Anticommuting sets for a Kitaev–Γ model on a triangle with a tail

Each site has a spin ½ with Pauli matrices X, Y, Z, and a string is a product of these. Enclose the lowest eigenvalue E₀ of
  (a) H = −X₁X₂ − 4Z₁Z₃ − 4Y₂Y₃ − X₃X₄ + 2Y₁Z₂ + 2Z₁Y₂ − X₁Y₃ − Y₁X₃ − X₂Z₃ − Z₂X₃ + 2Y₃Z₄ + 2Z₃Y₄
  (b) H = −3X₁X₂ − 3Z₁Z₃ − 3Y₂Y₃ − X₃X₄ + 2Y₁Z₂ + 2Z₁Y₂ + 2X₁Y₃ + 2Y₁X₃ + 2X₂Z₃ + 2Z₂X₃ + Y₃Z₄ + Z₃Y₄

Bounds are rounded outwards (lower ones down, upper ones up). Percentages come from the rounded numbers as printed.

(a) Giving each term its own lowest eigenvalue, E₀ ≥ −22. These terms anticommute:
  X₁X₂ with Z₁Z₃, Y₂Y₃, Y₁X₃, Z₂X₃
  Z₁Z₃ with Y₂Y₃, X₃X₄, Y₁Z₂, Z₂X₃, Y₃Z₄
  Y₂Y₃ with X₃X₄, Y₁Z₂, Y₁X₃, Z₃Y₄
  X₃X₄ with X₁Y₃, X₂Z₃
  Y₁Z₂ with X₁Y₃, X₂Z₃
  Z₁Y₂ with X₁Y₃, Y₁X₃, X₂Z₃, Z₂X₃
  X₁Y₃ with X₂Z₃, Z₂X₃, Z₃Y₄
  Y₁X₃ with X₂Z₃, Y₃Z₄, Z₃Y₄
  X₂Z₃ with Y₃Z₄
  Z₂X₃ with Y₃Z₄, Z₃Y₄
A sum Σ aP of mutually anticommuting strings squares to Σ a², so it is at least −√(Σ a²). Splitting the terms into such groups,
  2Y₁Z₂ − 4Z₁Z₃ − 4Y₂Y₃ ≥ −√(4 + 16 + 16) = −6
  −Y₁X₃ − X₂Z₃ + 2Y₃Z₄ ≥ −√(1 + 1 + 4) = −√6
  −Z₂X₃ − X₁Y₃ + 2Z₃Y₄ ≥ −√(1 + 1 + 4) = −√6
  −X₁X₂ + 2Z₁Y₂ − X₃X₄ ≥ −4 (term by term)
and E₀ ≥ −10 − 2√6 ≥ −14.8990.

Putting a = ⟨P⟩ gives Σ⟨P⟩² ≤ 1 on any such set. These inequalities can be added with weights, even where the sets overlap. The weighted sets
  2 × {Z₁Y₂, X₁Y₃, X₂Z₃}
  1 × {X₁X₂, Z₁Z₃, Y₂Y₃}
  2 × {Z₁Z₃, Y₂Y₃, Y₁Z₂}
  1 × {Z₁Z₃, Y₂Y₃, X₃X₄}
  2 × {Z₁Z₃, Z₂X₃, Y₃Z₄}
  2 × {Y₂Y₃, Y₁X₃, Z₃Y₄}
add up to ⟨X₁X₂⟩² + 6⟨Z₁Z₃⟩² + 6⟨Y₂Y₃⟩² + ⟨X₃X₄⟩² + 2⟨Y₁Z₂⟩² + 2⟨Z₁Y₂⟩² + 2⟨X₁Y₃⟩² + 2⟨Y₁X₃⟩² + 2⟨X₂Z₃⟩² + 2⟨Z₂X₃⟩² + 2⟨Y₃Z₄⟩² + 2⟨Z₃Y₄⟩² ≤ 10. By Cauchy–Schwarz, with each squared coupling divided by its coefficient in that sum,
  ⟨H⟩² ≤ 10·(1 + 16/6 + 16/6 + 1 + 4/2 + 4/2 + 1/2 + 1/2 + 1/2 + 1/2 + 4/2 + 4/2) = 520/3,
so E₀ ≥ −13.1657.

For an upper bound, start from the uniform mixture with Z₁Y₂ = Z₃Y₄ = −1, Z₁Z₃ = 1. With c = cos θ and s = sin θ, U = exp(iθG/2) has U†PU = cP + i·sPG if P anticommutes with G. Apply U in turn for
  G = Z₁Y₂X₃, c₁ = 4/5, s₁ = 3/5
  G = Z₁Y₃X₄, c₂ = 4/5, s₂ = −3/5
  G = X₁Z₂Z₃, c₃ = 12/13, s₃ = −5/13
  G = Z₁Z₂Z₃, c₄ = 12/13, s₄ = −5/13
Only products of the fixed strings have nonzero means in the starting state, so ⟨X₁X₂⟩ = −c₁c₂s₃ = 16/65, ⟨Z₁Z₃⟩ = c₁c₂c₃ = 192/325, ⟨Y₂Y₃⟩ = s₁ = 3/5, ⟨X₃X₄⟩ = −c₁s₂c₃c₄ = 1728/4225, ⟨Y₁Z₂⟩ = c₁c₂s₃c₄ = −192/845, ⟨Z₁Y₂⟩ = −c₄ = −12/13, ⟨X₁Y₃⟩ = ⟨Y₁X₃⟩ = 0, ⟨X₂Z₃⟩ = −s₄ = 5/13, ⟨Z₂X₃⟩ = −s₁s₄ = 3/13, ⟨Y₃Z₄⟩ = s₂c₃c₄ = −432/845, ⟨Z₃Y₄⟩ = −c₁ = −4/5. This gives ⟨H⟩ = −16/65 − 4·(192/325) − 4·(3/5) − 1728/4225 + 2·(−192/845) + 2·(−12/13) − 5/13 − 3/13 + 2·(−432/845) + 2·(−4/5) ≤ −10.9566.

Hence −13.1657 ≤ E₀ ≤ −10.9566, a gap of 20% of the trial energy's depth below the spectrum's mean (at 0). Numerically (uncertified) E₀ ≈ −12.7289, so the upper bound has 80% of the slack. In the numerical ground state the sets have Σ⟨P⟩² ≈ 0.97, 0.97, 0.97, 0.97, 0.97, 0.97. Equality in the bound would need, among other things, ⟨Y₁X₃⟩ ≈ 0.38, ⟨Z₂X₃⟩ ≈ 0.38 and ⟨Y₁Z₂⟩ ≈ −0.76, where that state has 0.14, 0.14 and −0.64.

(b) Term by term, E₀ ≥ −24. Grouping the terms,
  −3X₁X₂ − 3Z₁Z₃ − 3Y₂Y₃ ≥ −√(9 + 9 + 9) = −3√3
  2Z₁Y₂ + 2Y₁X₃ + 2X₂Z₃ ≥ −√(4 + 4 + 4) = −2√3
  2Z₂X₃ + 2X₁Y₃ + Z₃Y₄ ≥ −√(4 + 4 + 1) = −3
  2Y₁Z₂ − X₃X₄ + Y₃Z₄ ≥ −4 (term by term)
and E₀ ≥ −7 − 5√3 ≥ −15.6603.

The weighted sets
  3 × {X₁X₂, Z₁Z₃, Z₂X₃}
  1 × {Z₁Y₂, Y₁X₃, X₂Z₃}
  3 × {Y₁Z₂, X₁Y₃, X₂Z₃}
  3 × {Z₁Y₂, X₁Y₃, Z₂X₃}
  3 × {X₁X₂, Z₁Z₃, Y₂Y₃}
  1 × {X₁X₂, Y₂Y₃, Y₁X₃}
  1 × {Z₁Z₃, Y₂Y₃, Y₁Z₂}
  2 × {Z₁Z₃, Y₂Y₃, X₃X₄}
  2 × {Y₁X₃, X₂Z₃, Y₃Z₄}
  2 × {Y₂Y₃, Y₁X₃, Z₃Y₄}
add up to 7⟨X₁X₂⟩² + 9⟨Z₁Z₃⟩² + 9⟨Y₂Y₃⟩² + 2⟨X₃X₄⟩² + 4⟨Y₁Z₂⟩² + 4⟨Z₁Y₂⟩² + 6⟨X₁Y₃⟩² + 6⟨Y₁X₃⟩² + 6⟨X₂Z₃⟩² + 6⟨Z₂X₃⟩² + 2⟨Y₃Z₄⟩² + 2⟨Z₃Y₄⟩² ≤ 21. By Cauchy–Schwarz,
  ⟨H⟩² ≤ 21·(9/7 + 9/9 + 9/9 + 1/2 + 4/4 + 4/4 + 4/6 + 4/6 + 4/6 + 4/6 + 1/2 + 1/2) = 397/2,
so E₀ ≥ −√794/2 ≥ −14.0891.

For an upper bound, start from the state with X₁X₂ = 1, Y₁Z₂ = Y₃Z₄ = Z₃Y₄ = −1. Apply U in turn for
  G = Y₂X₃Y₄, c₁ = 12/13, s₁ = −5/13
  G = X₂X₃Z₄, c₂ = 12/13, s₂ = −5/13
  G = Y₁X₂Z₃, c₃ = 12/13, s₃ = 5/13
  G = X₁X₃Y₄, c₄ = 12/13, s₄ = 5/13
Then ⟨X₁X₂⟩ = c₁c₃ = 144/169, ⟨Z₁Z₃⟩ = c₁s₃ = 60/169, ⟨Y₂Y₃⟩ = −s₁c₄ = 60/169, ⟨X₃X₄⟩ = c₁c₂c₃c₄ − s₁s₂s₃s₄ = 119/169, ⟨Y₁Z₂⟩ = −c₁c₂c₃c₄ + s₁s₂s₃s₄ = −119/169, ⟨Z₁Y₂⟩ = −c₂c₄ = −144/169, ⟨X₁Y₃⟩ = −c₁s₄ = −60/169, ⟨Y₁X₃⟩ = −s₃s₄ = −25/169, ⟨X₂Z₃⟩ = s₂c₄ = −60/169, ⟨Z₂X₃⟩ = −s₁s₂ = −25/169, ⟨Y₃Z₄⟩ = −c₂c₃ = −144/169, ⟨Z₃Y₄⟩ = −c₁c₄ = −144/169. This gives ⟨H⟩ = −3·(144/169) − 3·(60/169) − 3·(60/169) − 119/169 + 2·(−119/169) + 2·(−144/169) + 2·(−60/169) + 2·(−25/169) + 2·(−60/169) + 2·(−25/169) − 144/169 − 144/169 = −2065/169 ≤ −12.2189.

Hence −14.0891 ≤ E₀ ≤ −12.2189, a gap of 15% of the trial energy's depth below the spectrum's mean (at 0). Numerically E₀ ≈ −12.6029, so the lower bound has 79% of the slack. In the ground state the sets have Σ⟨P⟩² ≈ 0.80, 0.81, 0.79, 0.81, 0.99, 0.80, 0.82, 0.82, 0.89, 0.91. Equality in the bound would need, among other things, ⟨Y₁X₃⟩ ≈ −0.50, ⟨Z₂X₃⟩ ≈ −0.50 and ⟨Y₁Z₂⟩ ≈ −0.75, where that state has −0.20, −0.20 and −0.59.